Free energy of a mixed-spin Heisenberg cluster on an open chain of 4

Quantum spins a, c of size 5/2 and b, d of size 1/2 have H = ΣJ S·S′ = a·b + b·c + c·d. With ħ and Boltzmann's constant 1, bound F = −T ln Z at T = 1.

Bounds are rounded outwards (lower ones down, upper ones up), and the gaps between them come from the printed numbers.

There are 6² × 2² = 144 states. With X = S(S + 1) = 35/4 and 3/4, the means mₙ of Hⁿ over them are m₁ = 0, m₂ = ΣJ²XX′/3 = (3×(3/4)×(35/4))/3 = 105/16 and, with no triangles, m₃ = −ΣJ³XX′/6 = −(3×(3/4)×(35/4))/6 = −105/32. Exact integer traces give the next ones as 67795/768, −95305/768, 17689595/12288, −80441725/24576.

Adding angular momenta, b·(a + c) ≥ −3 and c·d ≥ −7/4, so H ≥ −19/4. Parallel spins give the ceiling 15/4.

Z/144 is the mean over the spectrum of φ(x) = exp(−x), whose derivatives alternate in sign. A Gauss, Radau or Lobatto rule replaces the spectrum by a few weighted nodes with the same first K moments. It fixes none, one or both of those two ends as nodes, and the others are the roots of an orthogonal polynomial. By Hermite's remainder it overestimates Z if it has a node at −19/4, and otherwise underestimates it.
K = 2: Radau gives (105/466) φ(−19/4) + (361/466) φ(105/76) ≈ 26.044 + 0.195, so F ≥ −8.238.
   Radau gives (15/22) φ(−7/4) + (7/22) φ(15/4) ≈ 3.924 + 0.007, so F ≤ −6.338.
K = 3: Lobatto gives (525/3638) φ(−19/4) + 0.6243 φ(−7/24) + (763/3298) φ(15/4) ≈ 16.68 + 0.84 + 0.01, so F ≥ −7.834.
   Gauss, from the roots of 16x² + 8x − 105, gives 0.4514 φ((−1 − √106)/4) + 0.5486 φ((−1 + √106)/4) ≈ 7.603 + 0.054, so F ≤ −7.005.
K = 4: Radau, from the roots of 15696x² − 28480x − 52815, gives 0.1150 φ(−19/4) + 0.50529 φ(−1.139) + 0.37975 φ(2.954) ≈ 13.29 + 1.58 + 0.02, so F ≥ −7.671.
   Radau, from the roots of 720x² + 2272x − 1379, gives 0.27319 φ(−3.6765) + 0.5330 φ(0.5210) + 0.1938 φ(15/4) ≈ 10.79 + 0.32 + 0.005, so F ≤ −7.378.
K = 5: Lobatto, from the roots of 293328x² + 126288x − 794941, gives 0.09846 φ(−19/4) + 0.36386 φ(−1.8755) + 0.3758 φ(1.445) + 0.1619 φ(15/4) ≈ 11.38 + 2.37 + 0.09 + 0.004, so F ≥ −7.598.
   Gauss, from the roots of x³ + 1.34100x² − 12.7809x − 5.51909, gives 0.19296 φ(−4.1188) + 0.4937 φ(−0.4192) + 0.3133 φ(3.197) ≈ 11.86 + 0.75 + 0.01, so F ≤ −7.505.
K = 6: Radau, from the roots of x³ − 1.0061x² − 8.5222x + 2.3785, gives 0.08625 φ(−19/4) + 0.2313 φ(−2.609) + 0.4130 φ(0.2727) + 0.2694 φ(3.343) ≈ 9.97 + 3.14 + 0.31 + 0.01, so F ≥ −7.568.
   Radau, from the roots of x³ + 3.275x² − 6.679x − 9.223, gives 0.1570 φ(−4.326) + 0.4204 φ(−1.026) + 0.2833 φ(2.077) + 0.1393 φ(15/4) ≈ 11.88 + 1.17 + 0.04 + 0.003, so F ≤ −7.541.

Twenty traces took <0.01 s. Gaps are relative to −T ln 144 − F, which is 2.58 at the last row's midpoint, and K = 11 is skipped.
K | F ≥ | F ≤ | gap
6 | −7.568 | −7.541 | 1.0%
7 | −7.5574 | −7.5507 | 0.26%
8 | −7.5550 | −7.5534 | 0.062%
9 | −7.55428 | −7.55396 | 0.012%
10 | −7.554194 | −7.554140 | 0.0021%
12 | −7.5541706 | −7.5541691 | 5.8×10⁻⁵%
For the lower bound at K = 6, the bond-by-bond floor −21/4 gives −7.585, and the floor −4.72 from a certified diagonalization gives −7.567.

Lieb's coherent-state bounds put Z/144 between those of classical spins of lengths S and S + 1. On this tree they are products of sinh(u)/u over bonds, where u is |J|/T times the two lengths. The shorter spins have u = 5/4 (×3) and the longer ones 21/4 (×3), so −13.67 ≤ F ≤ −5.71.

The susceptibility has χT = tr M²e^(−H/T)/Z, with M = ΣSᶻ. The same rules bound that trace, on the spectrum weighted by M², and it is divided by the opposite bound on Z. The mean of M² over all states is ΣX/3 = 19/3, that of M²H is (2/9)ΣJXX′ = 35/8, and higher powers of H give 875/18, 15295/384, 169855/256, 103495/2048. With K = 12:
T | F ≥ | F ≤ | χT ≥ | χT ≤
4 | −20.706 | −20.705 | 5.503 | 5.504
2 | −11.508 | −11.507 | 5.191 | 5.192
1 | −7.555 | −7.554 | 5.298 | 5.299
1/2 | −5.963 | −5.961 | 5.859 | 5.865
1/4 | −5.291 | −5.282 | 6.26 | 6.58